Anticommutation bounds for Ising bonds with mixed axes on a polyhedron of 4 triangles and 6 pentagons

With Pauli matrices X, Y, Z on 13 sites, H is the sum of
3XᵢXⱼ on i–j = 1–2, 4–5, 6–7, 9–10, 9–12, 10–12
2ZᵢZⱼ on i–j = 1–5, 1–6, 2–3, 2–13, 3–4, 3–10, 4–8, 5–6, 7–8, 7–13, 8–9, 9–11, 10–11, 11–12, 12–13
Bound its lowest eigenvalue E₀.

Bounds, including those on the stars' eigenvalues, are rounded outwards (lower ones down, upper ones up). Percentages come from the printed bounds.

The 21 terms alone give E₀ ≥ −6×3 − 15×2 = −48. If strings P anticommute in pairs, (Σ cP)² = Σ c². Split H into such groups, and add up their minima:
  3X₁X₂ + 2Z₂Z₃ ≥ −√13
  3X₄X₅ + 2Z₃Z₄ ≥ −√13
  3X₆X₇ + 2Z₇Z₈ ≥ −√13
  3X₉X₁₀ + 2Z₃Z₁₀ ≥ −√13
  3X₉X₁₂ + 2Z₁₂Z₁₃ ≥ −√13
  3X₁₀X₁₂ + 2Z₁₀Z₁₁ ≥ −√13
  the 9 terms left, one by one, ≥ −18
So E₀ ≥ −6×√13 − 9×2 ≥ −39.634.

Halving some terms between two groups does better:
  1.5X₁X₂ + 2Z₁Z₆ ≥ −2.5
  1.5X₁X₂ + 2Z₂Z₁₃ ≥ −2.5
  1.5X₄X₅ + 2Z₁Z₅ ≥ −2.5
  1.5X₄X₅ + 2Z₄Z₈ ≥ −2.5
  1.5X₆X₇ + 2Z₅Z₆ ≥ −2.5
  1.5X₆X₇ + 2Z₇Z₁₃ ≥ −2.5
  1.5X₉X₁₀ + 2Z₉Z₁₁ ≥ −2.5
  1.5X₉X₁₀ + 2Z₁₀Z₁₁ ≥ −2.5
  1.5X₉X₁₂ + 2Z₈Z₉ ≥ −2.5
  1.5X₉X₁₂ + 2Z₁₂Z₁₃ ≥ −2.5
  1.5X₁₀X₁₂ + 2Z₃Z₁₀ ≥ −2.5
  1.5X₁₀X₁₂ + 2Z₁₁Z₁₂ ≥ −2.5
  2Z₂Z₃ ≥ −2
  2Z₃Z₄ ≥ −2
  2Z₇Z₈ ≥ −2
So E₀ ≥ −12×2.5 − 3×2 ≥ −36.000.

Or split H into stars, each with half of each of one site's bonds. Their lowest eigenvalues are at least −2.501 for {1,2,4,5,6,7}, −3 for {3,8,11,13} and −3.606 for {9,10,12}, so E₀ ≥ −37.824.

From above, take a stabilizer state with Z₁Z₆ = Z₂Z₃ = Z₂Z₁₃ = Z₃Z₄ = Z₃Z₁₀ = Z₄Z₈ = Z₅Z₆ = Z₇Z₈ = Z₈Z₉ = Z₉Z₁₁ = Z₁₁Z₁₂ = −1. Then Z₇Z₁₃ = Z₂Z₃·Z₂Z₁₃·Z₃Z₄·Z₄Z₈·Z₇Z₈ = −1, Z₁₀Z₁₁ = Z₃Z₄·Z₃Z₁₀·Z₄Z₈·Z₈Z₉·Z₉Z₁₁ = −1, Z₁₂Z₁₃ = Z₂Z₃·Z₂Z₁₃·Z₃Z₄·Z₄Z₈·Z₈Z₉·Z₉Z₁₁·Z₁₁Z₁₂ = −1 and Z₁Z₅ = Z₁Z₆·Z₅Z₆ = +1 (frustrated). The other 6 terms average 0, as each anticommutes with one of these (X₁X₂ with Z₁Z₆, X₄X₅ with Z₃Z₄, X₆X₇ with Z₁Z₆, X₉X₁₀ with Z₃Z₁₀, X₉X₁₂ with Z₈Z₉, X₁₀X₁₂ with Z₃Z₁₀). So E₀ ≤ −14×2 + 2 = −26.

A Lanczos vector on 8192 states certifies E₀ ≤ −29.72622. Relative to that upper bound, the groups are 21% off, the stars 27% and the stabilizer state 13%. A moment bound minimizes ⟨H⟩ requiring only ⟨O†O⟩ ≥ 0, for O in the span of 1 and:
  the 39 single Paulis (16 moments after symmetry): E₀ ≥ −40.501, 36% off
  the 21 terms, knowing only which anticommute (Lovász): E₀ ≥ −35.125, 18% off
  the terms, with their true products (44 moments): E₀ ≥ −30.216, 1.6% off
  + all strings on a site or bond (83 moments, 0.1 s): E₀ ≥ −30.166, 1.5% off
  + products of touching terms (173 moments, 0.2 s): E₀ ≥ −29.782, 0.19% off
  + products of any two terms (715 moments, 4 s): E₀ ≥ −29.7265, <0.001% off

Uncertified means of each type of term:
term | Lovász | last relaxation | a ground state
XX | −0.523 | −0.370 | −0.370
ZZ | −0.856 | −0.769 | −0.769